H₄³⁺ as a chain with a short middle bond, lowest π state: a lower bound from the local energy, built term by term

An electron moves around these fixed nuclei, with positions (x, y, z) in bohr:
  1: charge 1 at (0, 0, −3.6)
  2: charge 1 at (0, 0, −1)
  3: charge 1 at (0, 0, 1)
  4: charge 1 at (0, 0, 3.6)
E is the lowest level that is odd in x. In atomic units, without the constant repulsion between the nuclei, H = −∇²/2 + V, where V is the sum over the nuclei of −(charge)/(distance from the nucleus). The lowest such state is χ = x times a positive function, as it has no nodes beyond those that its symmetry forces. Since ∇²χ = 0, ∇²(χf) = χΔf, where Δf = ∇²f + 2∇χ·∇f/χ.
A variational calculation with many Gaussians gives E ≈ −0.9260 (computed). The task is to prove a lower bound without a basis set.

Terms that are alike share a coefficient, and are written as sums:
  Σ is over all the nuclei
  Σ_A is over nuclei 1 and 4
  Σ_B is over nuclei 2 and 3
  Σ_K is over the pair (2, 3), 2.0 apart
  Σ_L is over the pairs (1, 2) and (4, 3), 2.6 apart
Inside a sum, a is the electron's distance from the first nucleus and b from the second. So |∇a| = 1 and Δa = 4/a, and c = ∇a·∇b is the cosine of the angle between the directions to the two nuclei. Also r² = x² + y² + z².

The local energy of φ = χ exp(−S) is
  W = Hφ/φ = V + ΔS/2 − |∇S|²/2.
For any state ψ of this symmetry, integration by parts gives ⟨ψ|H − W|ψ⟩ = ∫|∇ψ − ψ∇φ/φ|²/2 ≥ 0, so E ≥ inf W (Barta's inequality). Here S must be finite inside the region. It may have cusps, but no kink across a surface, which would add a delta function to W. W is concave in the coefficients of S, so optimizing them is a convex problem with one constraint for each configuration, and only a few constraints are active. Adding a multiple of f to S changes W at the rate Δf/2 − ∇S·∇f. It can raise the best bound by at most its coefficient times the sum of these rates, weighted by the active constraints' Lagrange multipliers. Limits are for ε → 0⁺. Where W diverges, the constraint is that its leading coefficient is not negative, and the rates are those of that coefficient. The rates use the printed coefficients. Multipliers and optimized values are only computed. The multipliers add up to 1, apart from those where W diverges, and negligible ones are left out. “Proved” means that W ≥ the bound was verified for all configurations by interval arithmetic on boxes, with 1/r as a coordinate far away, and with each pole bounded through its coefficient. Proved bounds are rounded down, and the gaps and their percentages come from the bounds and E as printed.

Start with S = α Σ_A(a) + β Σ_B(a), a product of orbitals on all the nuclei. W's poles at the nuclei must not be negative, so α ≥ 1/2 and β ≥ 1/2. But far away all the ∇a are parallel, so |∇S|² tends to at least 4, and the best bound is only −2. S needs each cusp only near its own nucleus.

Each new term comes from a scan of simple ones, with additive constants sized from the variational calculation. Every candidate in turn is added, with all the coefficients roughly optimized, and one is picked by how close its bound comes to the computed E, with a penalty for a long formula. The other candidates shown are sampled afterwards, favouring those that gain, but leaving out any that beat it or nearly tie. Pairs of the candidates shown are tried too, though some may be skipped. A pair is kept only if it looks clearly better than those tried that include the term picked and have no tiny coefficient. The search also tries dropping a term that it added earlier, or changing any additive constant in it. These tries are reported only when they are adopted.

Round 1. About 120 candidates are tried for a term γf, including these:
  f = √(20 + r²), Δf = 5/√(20 + r²) − r²/((20 + r²)√(20 + r²)).
  f = Σ_A(ln(20 + a²)), Δf = Σ_A(10/(20 + a²) − 4a²/(20 + a²)²).
  f = Σ_K((a − b)²/(a + b)²), Δf = Σ_K(8(a − b)/(a(a + b)²) − 8(a − b)/(b(a + b)²) + 4(1 − c)/(a + b)² − 8(a − b)²/(a(a + b)³) − 8(a − b)²/(b(a + b)³) + 12(1 + c)(a − b)²/(a + b)⁴).
  f = Σ_L(ab/(a + b)), Δf = Σ_L(4a/(b(a + b)) + 4b/(a(a + b)) + 2c/(a + b) − 2a(3 + c)/(a + b)² − 2b(3 + c)/(a + b)² + 4ab(1 + c)/(a + b)³).
  f = ln(0.5 Σ_A(exp(−0.6a)) + Σ_B(exp(−0.6a))).
  f = Σ_L(ab/(0.5 + a + b)), Δf = Σ_L(4a/(b(0.5 + a + b)) + 4b/(a(0.5 + a + b)) + 2c/(0.5 + a + b) − 2a(3 + c)/(0.5 + a + b)² − 2b(3 + c)/(0.5 + a + b)² + 4ab(1 + c)/(0.5 + a + b)³).
  f = Σ_A(1/(2 + a²)), Δf = Σ_A(8a²/(2 + a²)³ − 10/(2 + a²)²).
With all the coefficients optimized again:
  f | best γ | bound
  √(20 + r²) | −1.4 | −0.999
  Σ_A(ln(20 + a²)) | no gain (meaning under about 1% of what is left to gain)
  Σ_K((a − b)²/(a + b)²) | −0.18 | −1.299
  Σ_L(ab/(a + b)) | 0.55 | −1.159
  ln(0.5 Σ_A(exp(−0.6a)) + Σ_B(exp(−0.6a))) | −0.99 | −0.938
  Σ_L(ab/(0.5 + a + b)) | 0.65 | −1.169
  Σ_A(1/(2 + a²)) | no gain
Keep ln(0.5 Σ_A(exp(−0.6a)) + Σ_B(exp(−0.6a))), so that S = α Σ_A(a) + β Σ_B(a) + γ ln(0.5 Σ_A(exp(−0.6a)) + Σ_B(exp(−0.6a))).
With γ = −1, β = 0.13 and α = 0.18, E ≥ −0.938 is proved, which leaves a gap of 0.012 to the computed E.
At the optimum, the active constraints are:
  (1) (1.9, 0, 0), 2.1 from nuclei 2 and 3: multiplier 0.86
  (2) (0, 0, 5.1), 1.5 from nucleus 4: multiplier 0.14

Round 2. About 100 candidates are tried for a term δf, including these:
  f = Σ_L(ln(20 + ab)), Δf = Σ_L(4a/(b(20 + ab)) + 4b/(a(20 + ab)) + 2c/(20 + ab) − a²/(20 + ab)² − b²/(20 + ab)² − 2abc/(20 + ab)²).
  f = ln(Σ(a)), for which, with m for the sum, ∇m = Σ((1)∇a), Δm = Σ(4/a) and Δf = Δm/m − |∇m|²/m².
  f = Σ_L(ln(20 + (a − b)²)), Δf = Σ_L(8(a − b)/(a(20 + (a − b)²)) − 8(a − b)/(b(20 + (a − b)²)) + 4(1 − c)/(20 + (a − b)²) + 8(a − b)²(c − 1)/(20 + (a − b)²)²).
  f = Σ_K(1/(a + b)), Δf = Σ_K(−4/(a(a + b)²) − 4/(b(a + b)²) + 4(1 + c)/(a + b)³).
  f = √(2 + r²), Δf = 5/√(2 + r²) − r²/((2 + r²)√(2 + r²)).
  f = Σ_L((a − b)³), Δf = Σ_L(−12a²/b + 48a + 12b²/a − 48b − 12ac + 12bc).
  f = ln(Σ(1/(5 + a)⁴)), for which, with m for the sum, ∇m = Σ((−4/(5 + a)⁵)∇a), Δm = Σ(20/(5 + a)⁶ − 16/(a(5 + a)⁵)) and Δf = Δm/m − |∇m|²/m².
With all the coefficients optimized again:
  f | rates at (1), (2) | weighted sum | best δ | bound
  Σ_L(ln(20 + ab)) | 0.065, −0.20 | 0.028 | 0.31 | −0.9310
  ln(Σ(a)) | 0.011, −0.14 | −0.010 | −0.41 | −0.9343
  Σ_L(ln(20 + (a − b)²)) | −0.0011, −0.18 | −0.026 | −0.18 | −0.9341
  Σ_K(1/(a + b)) | 0.024, 0.019 | 0.023 | 0.070 | −0.9363
  √(2 + r²) | 0.20, −0.79 | 0.061 | 0.10 | −0.9321
  Σ_L((a − b)³) | 2.6, 15 | 4.3 | 0.00070 | −0.9352
  ln(Σ(1/(5 + a)⁴)) | 0.024, 0.091 | 0.033 | 0.23 | −0.9316
Keep Σ_L(ln(20 + ab)), so that S = α Σ_A(a) + β Σ_B(a) + γ ln(0.5 Σ_A(exp(−0.6a)) + Σ_B(exp(−0.6a))) + δ Σ_L(ln(20 + ab)).
With δ = 0.3, γ = −0.933, β = 0.093 and α = 0.1748, E ≥ −0.9311 is proved, which leaves a gap of 0.0051.
At the optimum, the active constraints are:
  (1) (2.13, 0, 0), 2.4 from nuclei 2 and 3: multiplier 0.78
  (2) (0.7, 0, 1.7), 0.99 from nucleus 3: multiplier 0.11
  (3) (0, 0, 5.6), 2.0 from nucleus 4: multiplier 0.11

Round 3. About 100 candidates are tried for a term ηf, including these:
  f = ln(Σ(1/(5 + a)⁴)).
  f = Σ_L(ln(a² + b²)), Δf = Σ_L(20/(a² + b²) − 4a²/(a² + b²)² − 4b²/(a² + b²)² − 8abc/(a² + b²)²).
  f = Σ_K(1/(20 + ab)), Δf = Σ_K(−4a/(b(20 + ab)²) − 4b/(a(20 + ab)²) − 2c/(20 + ab)² + 2a²/(20 + ab)³ + 2b²/(20 + ab)³ + 4abc/(20 + ab)³).
  f = Σ_L(ab/(2 + a + b)), Δf = Σ_L(4a/(b(2 + a + b)) + 4b/(a(2 + a + b)) + 2c/(2 + a + b) − 2a(3 + c)/(2 + a + b)² − 2b(3 + c)/(2 + a + b)² + 4ab(1 + c)/(2 + a + b)³).
  f = Σ_L(a/(a + b)), Δf = Σ_L(4/(a(a + b)) − 2(3 + c)/(a + b)² − 4a/(b(a + b)²) + 4a(1 + c)/(a + b)³).
With all the coefficients optimized again:
  f | rates at (1), (2), (3) | weighted sum | best η | bound
  ln(Σ(1/(5 + a)⁴)) | 0.073, −0.47, 0.23 | 0.031 | 0.17 | −0.9282
  Σ_L(ln(a² + b²)) | −0.110, 1.57, −0.635 | 0.017 | 0.011 | −0.9309
  Σ_K(1/(20 + ab)) | −0.0000029, −0.0076, 0.0043 | −0.00037 | −2.8 | −0.9301
  Σ_L(ab/(2 + a + b)) | −0.0048, 0.44, −0.66 | −0.028 | −0.10 | −0.9290
  Σ_L(a/(a + b)) | 0.022, −0.13, 0.0032 | 0.0032 | no gain
Keep ln(Σ(1/(5 + a)⁴)), so that S = α Σ_A(a) + β Σ_B(a) + γ ln(0.5 Σ_A(exp(−0.6a)) + Σ_B(exp(−0.6a))) + δ Σ_L(ln(20 + ab)) + η ln(Σ(1/(5 + a)⁴)).
With η = 0.17, δ = 0.23, γ = −1.114, β = 0.097 and α = 0.1698, E ≥ −0.9284 is proved, which leaves a gap of 0.0024.
At the optimum, the active constraints are:
  (1) (2.5, 0, 1.9), 2.7 from nucleus 3: multiplier 0.74
  (2) (1, 0, 0), 1.4 from nuclei 2 and 3: multiplier 0.17
  (3) (1.1, 0, 2), 1.5 from nucleus 3: multiplier 0.07
  (4) (0, 0, 1.5), 0.50 from nucleus 3: multiplier 0.02

Round 4. About 80 candidates are tried for a term ζf, including these:
  f = Σ_K(1/(2 + ab)), Δf = Σ_K(−4a/(b(2 + ab)²) − 4b/(a(2 + ab)²) − 2c/(2 + ab)² + 2a²/(2 + ab)³ + 2b²/(2 + ab)³ + 4abc/(2 + ab)³).
  f = Σ_K(1/(a + b)).
  f = Σ_L(ln(a² + b²)).
One more from the sample is left out, because its weighted sum of rates is unreliable.
With all the coefficients optimized again:
  f | rates at (1), (2), (3), (4) | weighted sum | best ζ | bound
  Σ_K(1/(2 + ab)) | 0.0288, −0.105, 0.0110, −0.620 | −0.0082 | −0.093 | −0.92758
  Σ_K(1/(a + b)) | 0.028, −0.15, 0.014, −0.23 | −0.0084 | −0.029 | −0.92810
  Σ_L(ln(a² + b²)) | −0.292, 0.527, 0.908, 2.26 | −0.018 | no gain
Keep Σ_K(1/(2 + ab)), so that S = α Σ_A(a) + β Σ_B(a) + γ ln(0.5 Σ_A(exp(−0.6a)) + Σ_B(exp(−0.6a))) + δ Σ_L(ln(20 + ab)) + η ln(Σ(1/(5 + a)⁴)) + ζ Σ_K(1/(2 + ab)).
With ζ = −0.09, η = 0.22, δ = 0.21, γ = −1.125, β = 0.0977 and α = 0.183, E ≥ −0.92763 is proved, which leaves a gap of 0.0016.
At the optimum, the active constraints are:
  (1) (1.2, 0, 0), 1.6 from nuclei 2 and 3: multiplier 0.28
  (2) (3.5, 0, 0), 3.6 from nuclei 2 and 3: multiplier 0.24
  (3) (3.2, 0, 1.5), 3.2 from nucleus 3: multiplier 0.22
  (4) (1.2, 0, 1.9), 1.5 from nucleus 3: multiplier 0.21
  (5) (0, 0, 4.8), 1.2 from nucleus 4: multiplier 0.05

Round 5. About 80 candidates are tried for a term κf, including these:
  f = Σ_L(1/(5 + ab)), Δf = Σ_L(−4a/(b(5 + ab)²) − 4b/(a(5 + ab)²) − 2c/(5 + ab)² + 2a²/(5 + ab)³ + 2b²/(5 + ab)³ + 4abc/(5 + ab)³).
  f = z²/(2 + r²)², Δf = 2/(2 + r²)² − 36z²/(2 + r²)³ + 24r²z²/(2 + r²)⁴.
  f = ln(2 + r²), Δf = 10/(2 + r²) − 4r²/(2 + r²)².
  f = ln(Σ(1/(1 + a)⁴)), for which, with m for the sum, ∇m = Σ((−4/(1 + a)⁵)∇a), Δm = Σ(20/(1 + a)⁶ − 16/(a(1 + a)⁵)) and Δf = Δm/m − |∇m|²/m².
  f = ln(Σ(a)).
  f = Σ_L(1/(20 + ab)), Δf = Σ_L(−4a/(b(20 + ab)²) − 4b/(a(20 + ab)²) − 2c/(20 + ab)² + 2a²/(20 + ab)³ + 2b²/(20 + ab)³ + 4abc/(20 + ab)³).
With all the coefficients optimized again:
  f | rates at (1), (2), (3), (4), (5) | weighted sum | best κ | bound
  Σ_L(1/(5 + ab)) | −0.0265, 0.0212, 0.0212, −0.0191, 0.0123 | −0.0011 | −0.099 | −0.92753
  z²/(2 + r²)² | 0.085, 0.0049, 0.0059, −0.043, 0.0068 | 0.018 | 0.029 | −0.92721
  ln(2 + r²) | 0.70, −0.29, −0.28, 0.025, −0.33 | 0.054 | 0.0084 | −0.92732
  ln(Σ(1/(1 + a)⁴)) | −0.25, 0.50, 0.49, −0.13, −0.35 | 0.11 | 0.0027 | −0.92735
  ln(Σ(a)) | 0.17, −0.11, −0.11, 0.073, −0.13 | 0.0058 | 0.040 | −0.92743
  Σ_L(1/(20 + ab)) | −0.0089, 0.0062, 0.0057, −0.0027, 0.0015 | −0.00024 | −0.58 | −0.92752
Keep z²/(2 + r²)², so that S = α Σ_A(a) + β Σ_B(a) + γ ln(0.5 Σ_A(exp(−0.6a)) + Σ_B(exp(−0.6a))) + δ Σ_L(ln(20 + ab)) + η ln(Σ(1/(5 + a)⁴)) + ζ Σ_K(1/(2 + ab)) + κz²/(2 + r²)².
With κ = 0.03, ζ = −0.1, η = 0.24, δ = 0.174, γ = −1.154, β = 0.0988 and α = 0.1852, E ≥ −0.92726 is proved, which leaves a gap of 0.0013.

In all, S = 0.1852 Σ_A(a) + 0.0988 Σ_B(a) − 1.154 ln(0.5 Σ_A(exp(−0.6a)) + Σ_B(exp(−0.6a))) + 0.174 Σ_L(ln(20 + ab)) + 0.24 ln(Σ(1/(5 + a)⁴)) − 0.1 Σ_K(1/(2 + ab)) + 0.03z²/(2 + r²)²
gives E ≥ −0.92726. The gap is 0.14% of the binding energy, −E.